Sums of squares for a spin-½ chain with XXX, XZZ and Z terms

Each site n ∈ ℤ has a spin ½, with Pauli matrices Xₙ, Yₙ, Zₙ, and

H = Σₙ [XₙXₙ₊₁Xₙ₊₂ + 1.5 XₙZₙ₊₁Zₙ₊₂ − 1.5 Zₙ].

Bound the ground-state energy per site, e, by writing H as a constant plus squares.

Bounds are rounded outwards (lower ones down, upper ones up). Gaps come from the printed numbers.

Term by term, e ≥ −4. Anticommuting terms do better: (X₁X₂X₃ + 1.5X₂Z₃Z₄ − 1.5Z₂)² = 5.5, so e ≥ −√5.5 ≥ −2.346.

A square A†A has a nonnegative mean, and a Pauli string's lies in [−1, 1]. Write ≃ for equality once summed over translates.
A = 5 − 3Z₂ + 2X₁X₂X₃ + 3X₂Z₃Z₄ has A†A = 47 − 30Z₂ + 20X₁X₂X₃ + 30X₂Z₃Z₄ ≃ 47 − 30Z₁ + 20X₁X₂X₃ + 30X₁Z₂Z₃.
The summand of H is then ≃ 0.05 A†A − 2.35, so e ≥ −2.35. That does no better than the anticommuting sets.

Matrix-product states of bond dimension χ give e ≤ −2.074 (χ = 2), −2.118 (χ = 4) and −2.119 (χ = 8 to 32). The best product state found has −1.995, which puts the correlation energy at about 0.124. Gaps to −2.119 below are fractions of that.

A semidefinite program finds the best squares built from all strings, of limited length, in a window of sites, with leftover terms of H bounded by their size:

most factors | most sites spanned | window | strings | e ≥ | gap | time
1 | 1 | 4 | 13 | −4 | 15× | 0.01 s
1 | 1 | 12 | 37 | −4 | 15× | 0.03 s
2 | 2 | 4 | 40 | −2.266 | 119% | 0.03 s
2 | 2 | 10 | 112 | −2.210 | 73% | 0.4 s
2 | 3 | 6 | 100 | −2.148 | 23% | 0.3 s
3 | 3 | 4 | 112 | −2.179 | 48% | 0.2 s
3 | 3 | 6 | 208 | −2.140 | 17% | 2 s
2 | 3 | 10 | 184 | −2.138 | 15% | 3 s

So −2.138 ≤ e ≤ −2.119. The lower bound comes from the row (2, 3, 10), by a separate certificate that is not printed. The row (2, 3, 6) falls from −2.148 to −2.159 when the squares may not use XₙYₙ₊₂ anywhere, −2.157 without XₙZₙ₊₁, −2.155 without Zₙ, −2.155 without XₙYₙ₊₁, −2.154 without Xₙ, −2.153 without YₙZₙ₊₁, −2.152 without XₙXₙ₊₁ and −2.151 without ZₙZₙ₊₁. Other strings, which it uses no more than these, were not tested.

uncertified mean | best row's optimum | trial state
XₙXₙ₊₁Xₙ₊₂ | −0.384 | −0.357
XₙZₙ₊₁Zₙ₊₂ | −0.454 | −0.427
Zₙ | 0.715 | 0.748